Moment hierarchy for the mixed-field Ising antiferromagnet on the breathing kagome lattice, J = (1, 0.5), g = 0.8, h = 1.2

Spins 1/2 with Pauli matrices X, Y, Z sit on the infinite breathing kagome lattice. Its 2D cell has three sites (A1 to A3), and A2(1,−1) is A2 shifted by (1,−1) cells. Each cell's six bonds form two symmetry classes:
class 1, J₁ = 1: A1–A2, A1–A3, A2–A3 (making triangles)
class 2, J₂ = 0.5: A1–A2(1,−1), A1–A3(0,−1), A2–A3(−1,0) (making triangles)
H = Σ J ZᵢZⱼ − h Σ Xᵢ − g Σ Zᵢ counts each bond once, with g = 0.8 and h = 1.2. Bound the ground-state energy per site, e.

Bounds and proved ranges are rounded outwards (lower ends down, upper ends up). Gaps and percentages come from the printed numbers.

Let z₁, z₂ be the means of ⟨ZZ⟩ over each class, x that of ⟨X⟩ over the sites and m that of ⟨Z⟩ over the sites. Then e = z₁ + 0.5 z₂ − 1.2 x − 0.8 m. A site's X term anticommutes with its half of its bonds plus its Z term, of norm 2.3. Their squares add, so e ≥ −√(1.2² + 2.3²) ≥ −2.5943.

Any state bounds e from above. These repeat a unit along the given cell vectors, perhaps with commuting or disjoint gates on top, so that interval arithmetic can evaluate them on the infinite lattice.
optimized unit | repeated by | e ≤
three unentangled spins | (1,0) (0,1) | −1.3009
three spins with 6 commuting gates exp(−iθSᶻSᶻ), one a bond, in local axes | (1,0) (0,1) | −1.4355
one 15-site cluster | (2,−3) (1,1) | −1.4303
one 12-site cluster joined by three 4-site gates | (2,−2) (1,1) | −1.4473

The matrix ⟨P†Q⟩ over any list of operators is positive semidefinite in every state. A ground state averaged over symmetries keeps its energy, so entries can be equated under translations and 6 point operations, and many vanish or coincide by spin symmetries and time reversal. Optimizing over the remaining entries, or moments, is a semidefinite program, whose dual certificate is verified in interval arithmetic. The list is centred on A1, with 1 included, and reach is the sum of an operator's sites' distances from the centre, in bonds. For example, with A1, A2, A3(0,−1), A3 as sites 0 to 3, the matrix's real part includes
P \ Q | Z₀ | Z₁ | Z₂ | Z₃ | iY₀
Z₀ | 1 | z₁ | z₂ | z₁ | x
Z₁ | z₁ | 1 | ⟨Z₁Z₂⟩ | z₁ | 0
Z₂ | z₂ | ⟨Z₁Z₂⟩ | 1 | ⟨Z₂Z₃⟩ | 0
Z₃ | z₁ | z₁ | ⟨Z₂Z₃⟩ | 1 | 0
iY₀ | x | 0 | 0 | 0 | 1

rung | operators added (how many) | moments | e ≥ | relative gap to −1.4473 | uncertified z₁, z₂, x, m | seconds
1 | X, Y, Z to reach 1 (15); H's own bond strings to reach 1 (4) | 30 | −1.4794 | 2.2% | −0.24, −0.20, 0.84, 0.15 | <0.1
2 | X, Y, Z to reach 2 (39); H's own bond strings to reach 3 (14) | 150 | −1.4669 | 1.4% | −0.23, −0.17, 0.85, 0.16 | <0.1
3 | other Pauli strings on bonds to reach 2 (48) | 500 | −1.4546 | 0.50% | −0.21, −0.15, 0.87, 0.16 | 0.3
4 | products of spins two steps apart to reach 2 (108) | 1386 | −1.4534 | 0.42% | −0.20, −0.14, 0.87, 0.16 | 2
5 | X, Y, Z to reach 4 (135); H's own bond strings to reach 4 (18); three-spin products to reach 2 (162) | 6675 | −1.4517 | 0.30% | −0.20, −0.13, 0.88, 0.16 | 90
Three-spin products live on connected triples.

Starting from rung 4's −1.4534, each group of operators is either dropped or extended by one shell, and the extensions' gains were used to choose rung 5:
operators | e ≥ if dropped | next reach (how many) | moments | e ≥ if extended
X, Y, Z | −1.4549 | 3 (81) | 2139 | −1.4523
H's own bond strings | −1.4539 | 4 (18) | 1486 | −1.4533
other Pauli strings on bonds | −1.4593 | 3 (112) | 2507 | −1.4527
products of spins two steps apart | −1.4546 | 3 (180) | 2796 | −1.4531
three-spin products | absent | 2 (162) | 1620 | −1.4530
Dropping other Pauli strings on bonds costs most, 0.0059 or 97% of that rung's gap. Of the extensions that were run, that of X, Y, Z gains most, 0.0011 or 18% of that rung's gap.

Rung 5 raises the −2.5943 found by hand to −1.4517, with a separate certificate that isn't printed. So −1.4517 ≤ e ≤ −1.4473, which is 0.1464 to 0.1508 below the unentangled state's −1.3009. Diagonalizing 12 sites with periods (2,−2) (1,1) gives an uncertified −1.4542, which the lower bound rules out for the infinite lattice. Minimizing and maximizing a mean under rung 4 and e ≤ −1.4473 bounds it too.
symmetry-averaged mean | rung 5, uncertified | best trial state | proved range
z₁ | −0.201 | −0.195 | −0.243 to −0.158
z₂ | −0.135 | −0.119 | −0.195 to −0.082
x | 0.877 | 0.885 | not run
m | 0.163 | 0.163 | 0.114 to 0.212
ZZ on A1–A2(1,0) (2 steps) | 0.082 | not run | −0.002 to 0.188
ZZ on A1–A1(0,1) (2 steps) | 0.076 | not run | −0.005 to 0.185
ZZ on A1–A1(1,0) (3 steps) | −0.003 | not run | −0.168 to 0.172
ZZ on A1–A2(−1,0) (3 steps) | 0.013 | not run | not run
ZZ on A1–A1(1,1) (4 steps) | 0.031 | not run | not run

At other values of g, rung 4 and a state with commuting gates, its repeating unit and angles chosen afresh for each row, give these bounds, beside the rung's uncertified means:
g | e ≥ | e ≤ | relative gap | z₁ | z₂ | x | m | ZZ on A1–A2(1,0)
0.2 | −1.3917 | −1.3771 | 1.1% | −0.23 | −0.17 | 0.89 | 0.04 | 0.06
0.4 | −1.4041 | −1.3887 | 1.1% | −0.23 | −0.17 | 0.89 | 0.08 | 0.07
0.6 | −1.4247 | −1.4082 | 1.2% | −0.22 | −0.16 | 0.88 | 0.12 | 0.07
1 | −1.4899 | −1.4707 | 1.3% | −0.19 | −0.12 | 0.87 | 0.20 | 0.10
1.2 | −1.5342 | −1.5139 | 1.3% | −0.16 | −0.10 | 0.86 | 0.24 | 0.11
1.6 | −1.6456 | −1.6249 | 1.3% | −0.10 | −0.04 | 0.85 | 0.32 | 0.15